The dipole moment μ_z of CaSe from density matrices under an energy cap

CaSe has a bond of 2.45 Å, with z pointing from Ca to Se. Ĥ is the Coulomb Hamiltonian of 8 electrons (46 more are frozen) in 8 orbitals: 12σ² 13σ² 6π⁴ of Hartree–Fock (RHF) in cc-pVTZ, and the 4 virtual combinations closest to the ANO-RCC-MB space. Its rounded integrals define a finite-basis problem, not the continuum one. Energies are in mEh, with totals counted from E(RHF) = −3076.676 Eh. The Fock levels are 12σ −723 (85% on Se), 13σ −267 (86% on Se), 6π −247 (92% on Se), 14σ −23 (91% on Ca), 7π 75 (92% on Ca) and 15σ 181 (82% on Ca). Percentages are uncertified weights of orbitals on atoms and, below, of vectors in excitations i → a of the RHF determinant (only the largest are listed).

ψ is the lowest of 492 ¹A₁ states (in C₂v), and A is the dipole moment μ_z, Σqz over all charges q, about the centre of nuclear charge (in D). Operators are projected on these states. Enclose ⟨A⟩ in ψ by semidefinite programs over the 352 elements of the one- and two-electron density matrices, given the electron number N, the spin S and an upper bound U on the energy. Bounds are rounded outwards. Widths are taken from the printed bounds; other table entries, intermediate steps and diagnostics use unrounded values.

The one-electron matrix of A has the rounded eigenvalues −7.33, −3.35 (×2), −1.36, 2.5, 7.65 (×2), 14.14, and the frozen electrons add 11.58. Filling the unrounded ones from either end with 4 pairs gives A₋ = −19.2 ≤ A ≤ A₊ = 75.5. Shell by shell, RHF gives 11.579 (frozen electrons) − 2×3.741 (12σ) − 2×2.382 (13σ) − 4×3.036 (6π) ≈ −12.81. Every state has ⟨O†O⟩ ≥ 0 for O ~ aa (D), a†a† (Q) and a†a (G), and ⟨O†O + OO†⟩ ≥ 0 for aaa (T1) and a†aa (T2). For O ~ a†a that keep its spin and spatial symmetry, the eigenstate ψ also obeys 8 Brillouin equations ⟨[Ĥ, O]⟩ = 0 (B) and, being the lowest, stability, ⟨[O†, [Ĥ, O]]⟩ ≥ 0 (St). So ⟨A⟩ lies between the extremes of A over all density matrices that pass these tests and have ⟨Ĥ⟩ ≤ U; no gap is needed. With U = −19.30, from full CI, verified dual solutions give these intervals, whose widths are in units of 2.87, the distance from RHF's −12.81 to the uncertified true −9.94:
conditions | largest block | seconds | energy ≥ | ⟨A⟩ | width
D and occupations ≤ 2 | 16 | 0.43 | −1090 | [A₋, 44.2] | 22
DQ | 16 | 0.54 | −76 | [−14.9, 16.6] | 11
DQG | 24 | 1.6 | −20.08 | [−11.1, −8.3] | 0.98
DQG + B | 24 | 1.3 | −20.08 | [−10.7, −8.7] | 0.70
DQG + T1 + T2 | 160 | 34 | −19.376 | [−10.33, −9.49] | 0.29
DQG + T1 + T2 + B | 160 | 38 | −19.376 | [−10.20, −9.62] | 0.20

B removes 29% of the DQG width. It cannot raise the energy bound, since the relaxed set is closed under orbital rotations. T1 and T2 take the distance from that bound to U from 0.78 to 0.076, for which a square-root law predicts a width of 2.8×√(0.076/0.78) ≈ 0.87; it is 0.84. Keeping occupations between 0 and 2, DQG + B gives [−11.2, −6.3] without D, [−11.3, −2.5] without Q and [−12.4, 15.7] without G.

On states of this N and S, with the squares O†O sorted by O's spin, the DQG certificates read, with rounded multipliers, A + 11.1 ⪰ 0.830(U − Ĥ) + squares, whose mean in ψ includes 74% from singlet G, 7.8% from triplet G and 7.5% from singlet Q; and −8.3 − A ⪰ 0.924(U − Ĥ) + squares, whose mean in ψ includes 77% from singlet G, 6.9% from triplet G and 6.5% from singlet D. DQG's extreme one-electron density matrices (uncertified) differ most in:
element | of A | at the minimum | in ψ | at the maximum
13σ–14σ | 4.82 | 0.063 | 0.145 | 0.232
14σ | 11.88 | 0.046 | 0.074 | 0.130
13σ | −2.38 | 1.949 | 1.919 | 1.868
6π–7π | 1.83 | 0.028 | 0.019 | 0.008
The minimum has |⟨[Ĥ, O]⟩| = 24 for the rotation of 13σ into 14σ, and a violated doublet T2 condition, led by a†(7π) a(6π) a(15σ). The maximum has |⟨[Ĥ, O]⟩| = 25 for the rotation of 13σ into 14σ, and a violated doublet T2 condition, led by a†(13σ) a(14σ) a(13σ).

Looser caps give these intervals, beside the extremes over genuine states under the same cap:
cap U | all ¹A₁ states (uncertified) | DQG | DQG + B | DQG + B + St
none | – | [A₋, 75.5] | [−14.7, 74.8] | [−13.1, 40.6]
0 (RHF) | [−15.4, −2.8] | [−15.5, −2.3] | [−13.2, −3.7] | [−13.0, −3.7]
−17.1 (CISD) | [−12.1, −7.6] | [−12.3, −6.9] | [−11.5, −7.6] | [−11.5, −7.6]
−19.30 (full CI) | [−10.09, −9.78] | [−11.1, −8.3] | [−10.7, −8.7] | [−10.7, −8.7]

Under the RHF cap, DQG + B gives a narrower interval than perfect knowledge of which density matrices belong to states would. With no cap, B and St leave 57% of DQG's interval, and B alone 95%. The RHF value, −12.811, is first excluded by DQG, and DQG + T1 + T2 + B proves that correlation in this space raises ⟨A⟩ by 2.61 to 3.20 D. ⟨A⟩ is negative, as DQG is the first to prove, so that the Se end is the negative one.